Blume–Emery–Griffiths model on the hyperkagome lattice, with J₁, J₂, J₂′, K₁, h and D

The infinite hyperkagome lattice has sites (1,−1,−1), (2,0,−1), (−1,1,−1), (1,0,0), (0,1,0), (−1,2,0), (−1,−1,1), (0,0,1), (2,2,1), (0,−1,2), (2,1,2), (1,2,2), repeated with periods (4,0,0), (0,4,0) and (0,0,4), with metric R² = x² + y² + z². Each site has a spin S = 0 or ±1, and H = Σ J SᵢSⱼ + Σ K Sᵢ²Sⱼ² + Σ D Sᵢ² − Σ h Sᵢ, counting each pair once, with couplings labelled by symmetry class.

class | R² | example | pairs per site
1 | 2 | (1,0,0) to (0,1,0) | 2
2 | 6 | (2,0,−1) to (0,1,0) | 2
2′ | 6 | (1,0,0) to (−1,−1,1) | 1

Bound the ground-state energy per site, E₀, for (J₁, J₂, J₂′, K₁, h, D) = (4, 1, 3, 4, 1, 7), (3, 1, 1, −1, 17, −1), (10, 5, 2, 9, 59, 10) and (6, 5, 3, 3, 24, 11).

With spatial averages M = ⟨S⟩, Q = ⟨S²⟩, C = ⟨SᵢSⱼ⟩ and X = ⟨Sᵢ²Sⱼ²⟩, the energy per site is E = 2J₁C₁ + 2J₂C₂ + J₂′C₂′ + 2K₁X₁ − hM + DQ. An inequality that holds in every state of a small cluster can be averaged over all the cluster's symmetry images. That makes it a linear constraint on these moments in any configuration, periodic or not. Below, a, b, c, … are the values on a cluster's sites, in order, and brackets give the classes of their pairs. Each step adds a constraint that the last optimum violates, and minimizes E again. The steps were picked from a wider search, with the final certificate known.

For (4, 1, 3, 4, 1, 7), E = −M + 7Q + 8C₁ + 2C₂ + 3C₂′ + 8X₁. Term by term, E ≥ −14 at the moments (M, Q, C₁, C₂, C₂′, X₁) = (1, 0, −1, −1, −1, 0).
On the site a (1,0,0), the integer N = a has ⟨N⟩ = M and ⟨N²⟩ = Q, so N(N−1) ≥ 0 gives L₁ = −M + Q ≥ 0. It was −1 at the last optimum; now linear programming gives E ≥ −13 at (0, 0, −1, −1, −1, 0).
On (1,0,0), (−1,−1,1) [in class 2′], (a+b)(a+b+1) ≥ 0 gives L₂ = M + Q + C₂′ ≥ 0. It was −1; now E ≥ −10 at (1/2, 1/2, −1, −1, −1, 0).
On (1,0,0), (0,1,0) [in class 1], (a+b)(a+b−1) ≥ 0 gives L₃ = −M + Q + C₁ ≥ 0. It was −1; now E ≥ −6 at (0, 1, −1, −1, −1, 0).
On the sites of L₃, ab + a²b² ≥ 0 in all 3² states, so L₄ = C₁ + X₁ ≥ 0. It was −1; now E ≥ −2 at (1/2, 1/2, 0, −1, −1, 0).
On the sites of L₂, (a+b)(a+b−1) ≥ 0 gives L₅ = −M + Q + C₂′ ≥ 0. It was −1, but (0, 0, 0, −1, 0, 0) still reaches −2.
On (2,0,−1), (0,1,0) [in class 2], (a+b)(a+b+1) ≥ 0 gives L₆ = M + Q + C₂ ≥ 0. It was −1; now E ≥ 0 at (0, 0, 0, 0, 0, 0).
The certificate is E = L₂ + 2L₃ + 6L₄ + 2L₅ + 2L₆ + 2X₁, in which no term is negative. From above, a search of periodic cells suggests S = 0 everywhere. Per cell SᵢSⱼ sums to 0 over 24, 0 over 24 and 0 over 12 pairs, which matches the optimum, so E₀ = 0.
Relative to the ordering energy (a uniformly random configuration’s energy minus this one’s), 74/9, the gap went 170%, 158%, 122%, 73%, 24%, 24%, 0, and dropping one constraint reopens it to 73% (L₄), 24% (L₅) or 24% (L₆). Dropping just L₂ or L₃ costs nothing. For general couplings the multipliers are (D − 4J₂ − h)/2 on L₂, D − 2J₂ − J₂′ on L₃, 2J₁ + 2J₂ + J₂′ − D on L₄, (4J₂ + 2J₂′ + h − D)/2 on L₅, 2J₂ on L₆ and 2K₁ + D − 2J₁ − 2J₂ − J₂′ on X₁. Varying h alone, the proof holds for −3 ≤ h ≤ 3.

For (3, 1, 1, −1, 17, −1), E = −17M − Q + 6C₁ + 2C₂ + C₂′ − 2X₁. With L₁ to L₆, E ≥ −22 at (1, 1, 0, −1, 0, 1).
On the sites of L₃, (a+b−1)(a+b−2) ≥ 0 gives L₇ = 1 − 3M + Q + C₁ ≥ 0. It was −1; now E ≥ −17 at (1/2, 1, −1/2, −1, −1/2, 1).
On the sites of L₆, (a+b)(a+b−1) ≥ 0 gives L₈ = −M + Q + C₂ ≥ 0. It was −1/2; now E ≥ −16 at (1/2, 1, −1/2, −1/2, −1/2, 1).
On the sites of L₃, −a − b + a² + b² + ab − a²b² ≥ 0 in all 3² states, so L₉ = −2M + 2Q + C₁ − X₁ ≥ 0. It was −1/2; now E ≥ −15 at (1/2, 1, −1/2, −1/2, −1/2, 1/2).
On the sites of L₆, −a − b + ab ≥ −1 in all 3² states, so L₁₀ = 1 − 2M + C₂ ≥ 0. It was −1/2; now E ≥ −14 at (1/2, 1, −1/2, 0, −1/2, 1/2).
On the sites of L₃, −a² − b² + a²b² ≥ −1 in all 3² states, so L₁₁ = 1 − 2Q + X₁ ≥ 0. It was −1/2; now E ≥ −12 at (1, 1, 1, 1, 0, 1).
On the sites of L₂, −a − b + ab ≥ −1 in all 3² states, so L₁₂ = 1 − 2M + C₂′ ≥ 0. It was −1, but (0, 1, −1, −1, −1, 1) still reaches −12.
On the tetrahedron a (1,0,0), b (0,1,0), c (−1,−1,1), d (0,0,1) [ab, ad, bd, cd in class 1; bc in 2; ac in 2′], N = a+b+c+d has ⟨N⟩ = 4M and ⟨N²⟩ = 4Q + 8C₁ + 2C₂ + 2C₂′, so (N−1)(N−2) ≥ 0 gives L₁₃ = 1 − 6M + 2Q + 4C₁ + C₂ + C₂′ ≥ 0. It was −3; now E ≥ −23/2 at (1/2, 1, 0, 0, 0, 1).
The certificate is E + 23/2 = (16/3)L₉ + (11/6)L₁₀ + (10/3)L₁₁ + (5/6)L₁₂ + (1/6)L₁₃ + (16/3)(1 − Q). Take S = −1 where x + y − z ≡ 3 mod 4; otherwise S = +1 (12-site cell). Per cell SᵢSⱼ sums to 0 over 24, 0 over 24 and 0 over 12 pairs, which matches the optimum, so E₀ = −23/2.
Relative to the ordering energy, −14/9 + 23/2 = 179/18, the gap went 106%, 55%, 45%, 35%, 25%, 5.0%, 5.0%, 0, and dropping one constraint reopens it to 16% (L₉), 15% (L₁₀), 10% (L₁₁), 5.0% (L₁₂) or 5.0% (L₁₃). As C₂ = −(4/3)L₉ + (2/3)L₁₀ − (4/3)L₁₁ − (1/3)L₁₂ + (1/3)L₁₃ + (2/3)(1 − Q), any configuration within ε of E₀ has −(2/5)ε ≤ C₂ ≤ 2ε.

For (10, 5, 2, 9, 59, 10), E = −59M + 10Q + 20C₁ + 10C₂ + 2C₂′ + 18X₁. With L₁ to L₁₃, E ≥ −45/2 at (1/2, 1/2, 0, 0, 1, 0).
On (1,0,0), (0,1,0), (0,0,1) [all pairs in class 1], (a+b+c−1)(a+b+c−2) ≥ 0 gives L₁₄ = 2 − 9M + 3Q + 6C₁ ≥ 0. It was −1; now E ≥ −41/2 at (1/2, 1/2, 1/6, 0, 1/3, 0).
On (2,0,−1), (1,0,0), (0,1,0) [ab, bc in 1; ac in 2], −a − c − b² + ac + a²b² + b²c² ≥ −1 in all 3³ states, so L₁₅ = 1 − 2M − Q + C₂ + 2X₁ ≥ 0. It was −1/2; now E ≥ −49/3 at (5/9, 5/9, 2/9, 2/9, 1/9, 2/9).
On (1,−1,−1), (1,0,0), (0,1,0) [ab, bc in 1; ac in 2′], (a+b+c−1)(a+b+c−2) ≥ 0 gives L₁₆ = 2 − 9M + 3Q + 4C₁ + 2C₂′ ≥ 0. It was −2/9; now E ≥ −97/6 at (1/2, 1/2, 1/6, 1/6, 1/6, 1/6).
The certificate is E + 97/6 = (29/4)L₁ + L₉ + (1/2)L₁₃ + (7/3)L₁₄ + (19/2)L₁₅ + (3/4)L₁₆. Take S = +1 where x ≡ 1 mod 2; otherwise S = 0 (12-site cell). Per cell SᵢSⱼ sums to 4 over 24, 4 over 24 and 2 over 12 pairs, which matches the optimum, so E₀ = −97/6.
Relative to the ordering energy, 44/3 + 97/6 = 185/6, the gap went 21%, 14%, 0.54%, 0, and dropping one constraint reopens it to 3.0% (L₁), 0.18% (L₉), 0.54% (L₁₃), 7.6% (L₁₄), 14% (L₁₅) or 0.54% (L₁₆). For general couplings the multipliers are (6J₁ − 6J₂ + 3J₂′ + 22K₁ − 5h + 9D)/4 on L₁, 2J₂ + h − 2J₁ − J₂′ − 4K₁ − D on L₉, (2J₁ + 2J₂ + J₂′ + 2K₁ − h + D)/2 on L₁₃, (J₁ − 2J₂ − J₂′ + K₁)/3 on L₁₄, (2J₂ + h − 2J₁ − J₂′ − 2K₁ − D)/2 on L₁₅ and (J₂′ + h − 2J₁ − 2J₂ − 2K₁ − D)/4 on L₁₆. Varying h alone, the proof holds for 58 ≤ h ≤ 60.

For (6, 5, 3, 3, 24, 11), E = −24M + 11Q + 12C₁ + 10C₂ + 3C₂′ + 6X₁. With L₁ to L₁₆, E ≥ −7/2 at (1/4, 3/8, 0, −1/8, −1/8, 0).
On the tetrahedron a (1,0,0), b (0,1,0), c (−1,−1,1), d (0,0,1), add these lines, whose means follow the arrows:
  −2(a + b) − 3c → −7M
  c² − 2d² → −Q
  ab → C₁
  2bc → 2C₂
  2ac → 2C₂′
  2(a²d² + b²d² + c²d²) + a²b² → 7X₁
Over 3⁴ states the least sum is −2, so L₁₇ = 2 − 7M − Q + C₁ + 2C₂ + 2C₂′ + 7X₁ ≥ 0. It was −5/8; now E ≥ −10/3 at (1/3, 1/3, 0, 0, 1/3, 0).
On (2,1,−2), (1,0,0), (0,1,0) [bc in 1; ab in 2′; ac in a further class 3, with R² = 8], (b+c−a)(b+c−a−1) ≥ 0 gives −M + 3Q + 2C₁ − 2C₂′ − 2C₃ ≥ 0. On the rectangle a (2,0,−1), b (3,2,0), c (0,0,1), d (1,2,2) [ab in 2′; cd in a further class 2″, with R² = 6; ac, bd in a further class 3′, with R² = 8; ad, bc in a further class 5′′′′, with R² = 14], N = a−3b+c+3d has ⟨N⟩ = 2M and ⟨N²⟩ = 20Q − 6C₂′ + 6C₂″ − 16C₃′, so N(N−1) ≥ 0 gives −M + 10Q − 3C₂′ + 3C₂″ − 8C₃′ ≥ 0. On a (−1,1,−1), b (1,0,0), c (0,1,0), d (−1,2,0), e (0,0,1) [ac, ad, bc, be, cd, ce in 1; ab, de in 2; ae in 2′; bd in 3′], N = a+b+c+d+e has ⟨N⟩ = 5M and ⟨N²⟩ = 5Q + 12C₁ + 4C₂ + 2C₂′ + 2C₃′, so (N−1)(N−2) ≥ 0 gives 2 − 15M + 5Q + 12C₁ + 4C₂ + 2C₂′ + 2C₃′ ≥ 0. On a (2,0,−1), b (3,1,−1), c (1,3,−1), d (1,0,0), e (0,1,0), f (3,2,0), g (2,2,1) [ab, ad, bf, de, fg in 1; ae, bd, bg in 2; af in 2′; ce, cg, eg in 2″; cf, dg in a further class 2‴, with R² = 6; ag, bc, df in 3; cd, ef in a further class 4, with R² = 10; ac, be in a further class 4′, with R² = 10], N = a+b−c+d+e+f+g has ⟨N⟩ = 5M and ⟨N²⟩ = 7Q + 10C₁ + 6C₂ + 2C₂′ − 2C₂″ + 2C₃, so (N−1)(N−2) ≥ 0 gives 2 − 15M + 7Q + 10C₁ + 6C₂ + 2C₂′ − 2C₂″ + 2C₃ ≥ 0. Adding these four with weights 3, 2, 8 and 3 cancels C₂″, C₃ and C₃′ and leaves 22 − 170M + 90Q + 132C₁ + 50C₂ + 10C₂′ ≥ 0, or L₁₈ = 11 − 85M + 45Q + 66C₁ + 25C₂ + 5C₂′ ≥ 0. It was −2/3; now E ≥ −33/10 at (3/10, 3/10, 0, 0, 1/5, 0).
The certificate is E + 33/10 = (31/20)L₄ + 6L₈ + (33/20)L₁₃ + (11/20)L₁₇ + (1/20)L₁₈ + (3/5)X₁. Take S = +1 where x + y − z ≡ 3 mod 4; otherwise S = 0 (12-site cell). Per cell SᵢSⱼ sums to 0 over 24, 0 over 24 and 0 over 12 pairs, and the moments are (1/4, 1/4, 0, 0, 0, 0), so −33/10 ≤ E₀ ≤ −13/4. The gap, (1/20)·1 = 1/20, comes from L₁₈ = 1. The search did not close it.
Relative to the ordering energy, 10 + 13/4 = 53/4, the gap went 1.9%, 0.63%, 0.38%, and dropping one constraint widens it to 3.1% (L₄), 16% (L₈), 2.9% (L₁₃), 1.9% (L₁₇) or 0.63% (L₁₈).

The searches whose results were kept took 0.5 s.